First hole band in a continuum model of twisted bilayer MoTe₂ at 2°, with a 10 meV bias

Take a moiré period of 10.1 nm and a mass of 0.6 mₑ, rounded so that a wave p = (h, j), in reciprocal vectors 60° apart, costs 33|p|² = 33(h² + hj + j²) meV. Summing over g = (1, 0), (−1, 1), (0, −1), and with illustrative couplings, one valley's holes see −30 Σ cos(g·r + 145°) + 5 in layer 1 and −30 Σ cos(g·r − 145°) − 5 in layer 2. Tunnelling out of layer 2 multiplies by −24 Σ exp(iq·r), over q = (−1/3, −1/3), (2/3, −1/3), (−1/3, 2/3). Bloch vector k has p = k + G + K in layer 1 and k + G − K in layer 2, with K = (1/3, 1/3). G is any reciprocal vector. With bands E₁(k) ≤ E₂(k) ≤ …, bound the first one's width W and the gap Δ = min E₂ − max E₁, and test whether the band is topological.

Bounds not marked as approximate are rounded outwards (lower ones down, upper ones up), scaled squared distances up and margins down. Percentages and bounds on W and Δ come from the printed numbers.

The potential is at least −86.6 and the tunnelling at most 72 in norm, so H ≥ 33|p|² − 158.6. Using that on the waves beyond a cutoff, in the Schur complement, gives a lower matrix to set against Ritz's. At Γ and ±K, combine each wave with its turns by 120°, which takes (1, 0) to (−1, 1), and by 240°, weighted by 1, ωᵐ and ω²ᵐ, with ω = exp(2πi/3). H conserves this rotation index m, and the waves with |p|² ≤ 1/3 give these small matrices:

k | m | layer: diagonal entry | size of coupling | lowest level ≤ | with more waves
Γ | 0 | 1: 11 + 5 − 30 cos 145° ≈ 40.57; 2: 11 − 5 − 30 cos 145° ≈ 30.57 | 48 | −12.68 | [−19.46, −19.45]
Γ | 1 | 1: 11 + 5 − 30 cos 265° ≈ 18.61; 2: 11 − 5 − 30 cos 265° ≈ 8.61 | 24 | −10.90 | [−26.67, −26.66]
Γ | 2 | 1: 11 + 5 − 30 cos 25° ≈ −11.19; 2: 11 − 5 − 30 cos 25° ≈ −21.19 | 24 | −40.70 | [−46.86, −46.85]
K | 0 | 1: 11 + 5 − 30 cos 145° ≈ 40.57; 2: −5 | 24√3 | −29.61 | [−46.94, −46.93]
K | 1 | 1: 11 + 5 − 30 cos 25° ≈ −11.189 | – | −11.18 | [−36.95, −36.94]
K | 2 | 1: 11 + 5 − 30 cos 265° ≈ 18.615 | – | 18.62 | [−20.50, −20.49]
−K | 0 | 1: 5; 2: 11 − 5 − 30 cos 145° ≈ 30.57 | 24√3 | −25.70 | [−40.00, −39.99]
−K | 1 | 2: 11 − 5 − 30 cos 25° ≈ −21.189 | – | −21.18 | [−45.19, −45.18]
−K | 2 | 2: 11 − 5 − 30 cos 265° ≈ 8.615 | – | 8.62 | [−21.57, −21.56]

In the whole zone |k| ≤ 1/√3, and one lower matrix serves for all levels below −32 if the omitted waves lie higher:

waves | omitted waves at least | upper − lower for E₁ and E₂ at the corners
24 | 33(√(13/3) − 1/√3)² − 158.6 ≈ −84 | no bound
42 | 33(√(19/3) − 1/√3)² − 158.6 ≈ −34 | no bound
72 | 33(√(31/3) − 1/√3)² − 158.6 ≈ 71 | up to about 0.020
108 | 33(√(49/3) − 1/√3)² − 158.6 ≈ 237 | up to about 0.00014

The rotations and a mirror with complex conjugation leave 1/6 of the zone, a triangle with corners Γ = (0, 0), K′ = (2/3, −1/3) and K = (1/3, 1/3) (K′ is equivalent to −K). Cut it into cells, and let μ ≤ E₁ be the lower matrix's least eigenvalue. For any point c, μ − 33|k − c|² is concave in k, so its least value at the corners bounds the whole cell. With rounded entries, four triangles give E₁ ≥ −48.77:

corners | μ there | c | 33 × squared distance to c | least difference
Γ, (1/3, −1/6), (1/6, 1/6) | −46.86, −46.29, −46.76 | (0.13, 0.03) | 0.72, 1.33, 0.83 | −47.62
(1/6, 1/6), (1/3, −1/6), K | −46.76, −46.29, −46.94 | (0.33, 0.1) | 0.67, 2.32, 1.83 | −48.77
(1/3, −1/6), (1/2, 0), K | −46.29, −46.30, −46.94 | (0.33, 0.1) | 2.32, 0.73, 1.83 | −48.77
(1/3, −1/6), K′, (1/2, 0) | −46.29, −45.19, −46.30 | (0.43, −0.1) | 0.67, 1.83, 0.73 | −47.03

From above, freeze each cell's lowest state at its centre. Its energy is convex in k, so the corners prove E₁ ≤ −43.82:

corners | frozen state's energy there
Γ, (1/3, −1/6), (1/6, 1/6) | −46.04, −45.57, −45.83
(1/6, 1/6), (1/3, −1/6), K | −46.51, −44.14, −44.84
(1/3, −1/6), (1/2, 0), K | −43.82, −45.99, −45.15
(1/3, −1/6), K′, (1/2, 0) | −45.20, −43.96, −45.18

E₂ is bounded from below like E₁, after adding to the lower matrix a large multiple of the projector on the centre's lowest state, which has rank one. Conversely, E₁ ≤ −46.93356 at K, E₁ ≥ −45.18734 at −K and E₂ ≤ −39.99144 at −K, so Δ ≤ 5.19590 and W ≥ 1.74622. The slack is the distance to that, as a share of it. Now bisect the worst cell repeatedly, each half keeping its parent's bound if that is better. Here the corner values and distances aren't rounded.

triangles, at most | min E₁ ≥ | max E₁ ≤ | min E₂ ≥ | W ≤ | slack | time
4 | −48.69 | −43.82 | −40.29 | 4.87 | 179% | 0.2 s
16 | −47.07 | −45.13 | −40.00 | 1.94 | 11% | 1.0 s
64 | −46.93362 | −45.18724 | −39.99158 | 1.74638 | 0.0092% | 2.7 s

So 1.74622 ≤ W ≤ 1.74638 and 5.19566 ≤ Δ ≤ 5.19590 meV. The band is isolated, with Δ/W ≥ 2.9, and has m = 2, 0 and 1 at Γ, K and −K. Up to sign, their sum is the Chern number modulo 3, so that is a multiple of 3, perhaps zero.

As the bias (half of which is added to layer 1, and half taken from the last layer) varies from its 10 meV, these are the lowest state's m and the least margin by which it lies below the next:

bias | Γ | K | −K
0 | 2, by 10 | 0, by 2.2 | 0, by 2.2
5 | 2, by 11 | 0, by 6.1 | 1, by 1.5
15 | 2, by 16 | 0, by 13 | 1, by 8.7
40 | 2, by 26 | 0, by 31 | 1, by 22
80 | 2, by 30 | 0, by 37 | 1, by 31

So bands 1 and 2 touch at −K between 0 and 5.